Is the CCSD density matrix that of any state? Formaldonitrone (H₂CNHO) with its H1–C–N–O dihedral at 40°, (8e, 8o)

The model geometry is planar Cs, with these bond lengths in Å: C–N 1.30; N–O 1.24; C–H1 1.08; C–H2 1.08; N–H3 1.03. Angles: O–N–C 129°, H1–C–N 118°, H2–C–N 118°, H3–N–C 115°. Dihedral: H1–C–N–O 0°. From there the two halves turn rigidly about C–N, until the dihedral H1–C–N–O is 40°. H is the Coulomb Hamiltonian of 8 electrons in the 8 natural orbitals of a singlet CASSCF/def2-SVP solution, with 8 inner orbitals kept full. This finite model is defined by its integrals in double precision, and its lower bounds say nothing about the continuum.

Orbitals (main atomic weights):
1: σ(C–N, N–O, N–H); N 2s 51%, C 2p 18%
2: σ(N–O); N 2p 48%, O 2p 38%
3: σ(N–H3); N 2p 58%, H3 1s 28%
4: π(C–N); C 2p 49%, N 2p 48%
5: π*(C–N, N–O); C 2p 45%, N 2p 38%
6: σ*(N–H3); H3 1s 52%, N 2s 18%
7: σ*(C–N, N–O); N 2s 24%, C 2p 21%, N 2p 18%
8: σ*(C–N, N–O); N 2p 39%, O 2p 20%, C 2p 15%

The determinant Φ with occupations |22220000⟩ lies at −168.6443 hartree. E is H's lowest singlet eigenvalue, in millihartree (mEh) from there, and −E will be called the correlation energy. Which positivity conditions do the CCSD moments break, and does that take the CCSD energy below E?

Energy bounds are rounded outwards (lower ones down, upper ones up), and the Hartree–Fock, MP2, CCSD and CCSD(T) energies towards E. The bounds' gaps, and the percentages that follow, come from the printed numbers.

⟨H⟩ is linear in the one- and two-electron density matrices (the moments), so its minimum under conditions that every state obeys is a lower bound, here certified in interval arithmetic. The minimizing moments are called the optimum. With annihilators a, occupations n = a†a and their total N, ⟨B†B⟩ ≥ 0 for any linear combination B of monomials aa (D), a†a† (Q) or a†a (G). For aaa (T1) or a†aa (T2), the three-electron terms cancel in ⟨B†B + BB†⟩ ≥ 0. The moments are spin-invariant, and obey the sum rules ⟨X(N − 8)⟩ = ⟨XS_z⟩ = 0 for X = 1 or a†a.

Full CI (1,764 singlet functions) gives a state Ψ with the leading weights |22220000⟩ 0.932, |22202000⟩ 0.029, |22020200⟩ 0.0044, |12211010⟩ 0.0031, |21211001⟩ 0.0031, |22111010⟩ 0.0028. Ψ proves E ≤ −124.740 and is numerically exact, so a lower bound's gap to that is its own slack. MP2, CCSD (iterated from the CISD amplitudes) and CCSD(T) are floating-point values for the same H, on the restricted Hartree–Fock solution that Φ relaxes to. Its HOMO–LUMO gap is 0.68 hartree. In mEh from Φ, it lies at −0.206, MP2 at −104.543, CCSD at −123.860 and CCSD(T) at −124.187.

The CCSD moments are symmetrized matrix elements between its left (Λ) and right states. They obey the sum rules and give its energy, but since the two states differ, squares need not be positive. Like the optima, they are uncertified. In this selection, n with no arrow counts both spins, and S is an orbital's spin.
rounded mean of | Ψ | CCSD | DQG+T1+T2 | DQG
n₁ | 1.983 | 1.983 | 1.983 | 1.976
n₂ | 1.978 | 1.978 | 1.977 | 1.976
n₃ | 1.976 | 1.976 | 1.975 | 1.973
n₄ | 1.924 | 1.926 | 1.924 | 1.915
n₅ | 0.076 | 0.074 | 0.076 | 0.085
n₆ | 0.022 | 0.022 | 0.023 | 0.027
n₇ | 0.022 | 0.021 | 0.022 | 0.025
n₈ | 0.019 | 0.019 | 0.020 | 0.023
a†₅↑a†₅↓a₄↓a₄↑ | −0.169 | −0.168 | −0.169 | −0.176
a†₆↑a†₆↓a₃↓a₃↑ | −0.068 | −0.068 | −0.068 | −0.084
a†₈↑a†₈↓a₂↓a₂↑ | −0.054 | −0.053 | −0.054 | −0.058
S₄·S₅ | −0.007 | −0.007 | −0.007 | −0.005
S₂·S₈ | −0.004 | −0.004 | −0.004 | −0.004

An eigenvalue is the least value of a condition's mean square over B with coefficients of norm 1. For the CCSD moments:
condition | eigenvalue | its operator B
D | −0.00011 | 0.75 a₅↓a₅↑ − 0.41 a₆↓a₆↑ − 0.30 a₇↓a₇↑ − 0.27 a₈↓a₈↑ + 0.16 a₇↓a₅↑ + …
Q | −0.00011 | 0.80 a†₄↑a†₄↓ − 0.36 a†₃↑a†₃↓ − 0.31 a†₁↑a†₁↓ − 0.25 a†₂↑a†₂↓ + 0.13 a†₅↑a†₅↓ + …
G | −0.00011 | 0.43 a†₄↑a₅↑ − 0.43 a†₄↓a₅↓ + 0.32 a†₃↑a₆↑ − 0.32 a†₃↓a₆↓ + 0.26 a†₂↑a₈↑ + …
T1 | above −10⁻⁵ | –
T2 | −0.00024 | 0.49 n₅↑a₄↑ + 0.42 n₅↓a₄↑ − 0.27 n₄↓a₄↑ − 0.24 a†₄↓a₅↓a₅↑ + 0.21 n₇↑a₄↑ + …

CCSD violates D, for example on orbitals 3 [σ(N–H3)], 4 [π(C–N)], 5 [π*(C–N, N–O)], 6 [σ*(N–H3)] and 7 [σ*(C–N, N–O)]. Take B₁ = a₄↑a₃↑, B₂ = a₇↑a₅↑ and B₃ = a₆↑a₅↑.
rounded mean of | Ψ | CCSD
B₁†B₁ = n₃↑n₄↑ | 0.951137 | 0.951710
B₂†B₂ = n₅↑n₇↑ | 0.001123 | 0.000627
B₃†B₃ = n₅↑n₆↑ | 0.000628 | 0.000117
B₁†B₂ = a†₃↑a†₄↑a₇↑a₅↑ | 0.019478 | 0.018876
B₁†B₃ = a†₃↑a†₄↑a₆↑a₅↑ | −0.010656 | −0.010002
B₂†B₃ = n₅↑a†₇↑a₆↑ | −0.000165 | −0.000117
For B = B₁ − 16B₂ + 53B₃, the last column gives ⟨B†B⟩ = 0.951710 + 256×0.000627 + 2809×0.000117 − 32×0.018876 − 106×0.010002 + 1696×0.000117 = −0.024937, against 1.529685 in Ψ.

CCSD violates Q, for example on orbitals 1 [σ(C–N, N–O, N–H)], 3 [σ(N–H3)], 6 [σ*(N–H3)] and 7, 8 [σ*(C–N, N–O)]. Take B₁ = a†₆↑a†₈↑, B₂ = a†₆↑a†₇↑ and B₃ = a†₁↑a†₃↑.
rounded mean of | Ψ | CCSD
B₁†B₁ = (1−n₆↑)(1−n₈↑) = 1 − n₆↑ − n₈↑ + n₆↑n₈↑ | 0.979520 | 0.979766
B₂†B₂ = (1−n₆↑)(1−n₇↑) = 1 − n₆↑ − n₇↑ + n₆↑n₇↑ | 0.978282 | 0.978561
B₃†B₃ = (1−n₁↑)(1−n₃↑) = 1 − n₁↑ − n₃↑ + n₁↑n₃↑ | 0.000297 | 0.000158
B₁†B₂ = −(1 − n₆↑)a†₇↑a₈↑ | −0.000002 | −0.000064
B₁†B₃ = a₈↑a₆↑a†₁↑a†₃↑ = a†₁↑a†₃↑a₈↑a₆↑ | −0.002600 | −0.002544
B₂†B₃ = a₇↑a₆↑a†₁↑a†₃↑ = a†₁↑a†₃↑a₇↑a₆↑ | 0.012669 | 0.012466
For B = B₁ − 3B₂ + 233B₃, the last column gives ⟨B†B⟩ = 0.979766 + 9×0.978561 + 54289×0.000158 + 6×0.000064 − 466×0.002544 − 1398×0.012466 = −0.248111, against 6.985041 in Ψ.

The lower bounds L are:
conditions | L | gap over −E | seconds
DQ | −710.429 | 470% | 0.8
DQG | −140.632 | 13% | 1.0
DQG+T1 | −128.815 | 3.3% | 2.2
DQG+T1+T2 | −125.151 | 0.33% | 23
Each comes with an identity ⟨H⟩ − L = a sum of squares, which holds for any moments that obey the sum rules. Split by condition, the certificates found give, in mEh:
certificate | moments | D | Q | G | T1 | T2 | rounding | ⟨H⟩ − L
DQ | Ψ | 289.094 | 296.594 | – | – | – | 0.001 | 585.689
DQ | CCSD | 289.540 | 297.030 | – | – | – | −0.001 | 586.569
DQG | Ψ | 1.254 | 1.937 | 12.701 | – | – | 0.000 | 15.892
DQG | CCSD | 1.234 | 1.876 | 13.662 | – | – | 0.000 | 16.772
DQG+T1 | Ψ | 0.074 | 0.102 | 1.522 | 2.376 | – | 0.001 | 4.075
DQG+T1 | CCSD | 0.009 | 0.019 | 2.548 | 2.379 | – | 0.000 | 4.955
DQG+T1+T2 | Ψ | 0.003 | 0.005 | 0.159 | 0.000 | 0.243 | 0.001 | 0.411
DQG+T1+T2 | CCSD | 0.001 | −0.001 | 0.689 | 0.000 | 0.603 | −0.001 | 1.291

CCSD is at least 0.880 mEh above E (about 0.71% of −E), although no state has its moments. CCSD(T) is at least 0.553 mEh above E (about 0.44% of −E). MP2 is at least 20.197 mEh above E (about 16% of −E).